Bottom of the lowest band, from local energies, in a simple cubic lattice with space group P4₃32

A particle in the infinite continuum has H = −∇² + V, where

V = 0.4 C₁
C₁ = sin 2x sin y + sin 2x cos z + cyclic

Lengths are in units of a/2π and energies of (2πħ/a)²/2m, for a cube of side a. Reciprocal vectors G = (h, j, l) have integer entries, and |G|² = h² + j² + l². Bound the least energy E₀, which is measured from V's mean. “+ cyclic” adds the two images, under x → y → z → x, of all the terms before it in its sum.

Bounds and percentage ranges are rounded outwards (lower limits down, upper ones up). Percentages come from the printed numbers.

Term by term V ≥ −(0.4×6) = −2.4, and subdividing the cell proves V ≥ v = −1.7. To improve on E₀ ≥ −1.7, write H = (∇ + ∇S)†·(∇ + ∇S) + ε, with S real and periodic. Here ε = V + ∇²S − |∇S|² is the local energy of exp(−S). The first term is nonnegative and annihilates exp(−S), so min ε ≤ E₀ ≤ max ε (Barta).

Build S from C₁. Each symmetrized wave C below has −∇²C = tC, so its coefficient in ∇Cᵢ·∇Cⱼ is that in CᵢCⱼ times (tᵢ + tⱼ − t)/2.

wave | t | size at most
C₁ | 5 | 6
C₂ = sin(x + y) + sin(x − y) + cyclic | 2 | 6
C₃ = sin 2x cos y sin z + cyclic | 6 | 3
C₄ = sin 3x cos y − cos 3x sin z + cyclic | 10 | 6
C₅ = sin 2x sin 2y sin 2z | 12 | 1
C₆ = sin 3x sin 2y cos z − cos 3x sin y sin 2z + cyclic | 14 | 6
C₇ = cos 4x + cos 4y + cos 4z | 16 | 3
C₈ = cos 4x sin y cos z + cyclic | 18 | 3
C₉ = sin(3x + 3y) + sin(3x − 3y) + cyclic | 18 | 6
C₁₀ = cos 4x cos 2y − cos 4x cos 2z + cyclic | 20 | 6

C₁² = 3/2 + (3/4) C₂ + 2 C₃ + (1/2) C₄ + 3 C₅ + C₆ − (1/2) C₇ − C₈ − (1/4) C₉ + (1/4) C₁₀, so |∇C₁|² = 15/2 + 3 C₂ + 4 C₃ − 3 C₅ − 2 C₆ + (3/2) C₇ + 4 C₈ + C₉ − (5/4) C₁₀

For S = s₁C₁, ε has mean −7.5 s₁², and its terms include C₁ times 0.4 − 5 s₁.

The coefficient 0.08 would make ∇²S cancel V. Taking just that, S = 0.08 C₁ gives
ε = −0.048 − 0.0192 C₂ − 0.0256 C₃ + 0.0192 C₅ + 0.0128 C₆ − 0.0096 C₇ − 0.0256 C₈ − 0.0064 C₉ + 0.008 C₁₀.
The waves add up to at most 0.48000 in size, so E₀ ≥ −0.5280.

Tuned for the true minimum, S = 0.074 C₁ gives
ε = −0.04107 + 0.03 C₁ − 0.016428 C₂ − 0.021904 C₃ + 0.016428 C₅ + 0.010952 C₆ − 0.008214 C₇ − 0.021904 C₈ − 0.005476 C₉ + 0.006845 C₁₀.
Subdivision proves −0.2311 ≤ ε ≤ 0.128 everywhere.

Since min ε is concave in S, it can be maximized numerically, and then proved by subdivision. The listed waves join S in order of their terms' sizes in the last ε above. The shortfall is measured from the upper end of −0.0490 ≤ E₀ ≤ −0.0489, which Ritz's method and a Schur complement give in 604 fully symmetric functions (the ground state is positive, so it has that symmetry).

waves in S | rounded coefficient of C₁ | E₀ ≥ | relative shortfall | time
C₁ | 0.075 | −0.2311 | 373% | 0.1 s
+ C₂, C₃ | 0.080 | −0.1191 | 144% | 2.6 s
+ C₆, C₈, C₁₀ | 0.080 | −0.0992 | 103% | 7.1 s
+ C₄, C₅, C₇, C₉ | 0.080 | −0.0650 | 33% | 1.1 s

Add one wave to C₁ and optimize again, for six of the nine others. C₂ with a rounded coefficient of −0.016 gives E₀ ≥ −0.1403 (removing 50% of the shortfall), C₃ with −0.016 gives −0.1398 (50%), C₆ with 0.0030 gives −0.1628 (37%), C₈ with −0.0043 gives −0.1482 (45%), C₉ with −0.0013 gives −0.1772 (30%) and C₁₀ with 0.0013 gives −0.1535 (43%).

Second-order perturbation theory gives −0.4²×(3/2)/5 ≈ −0.04800, which is provably too high, by 1.8% to 2.1% of |E₀|.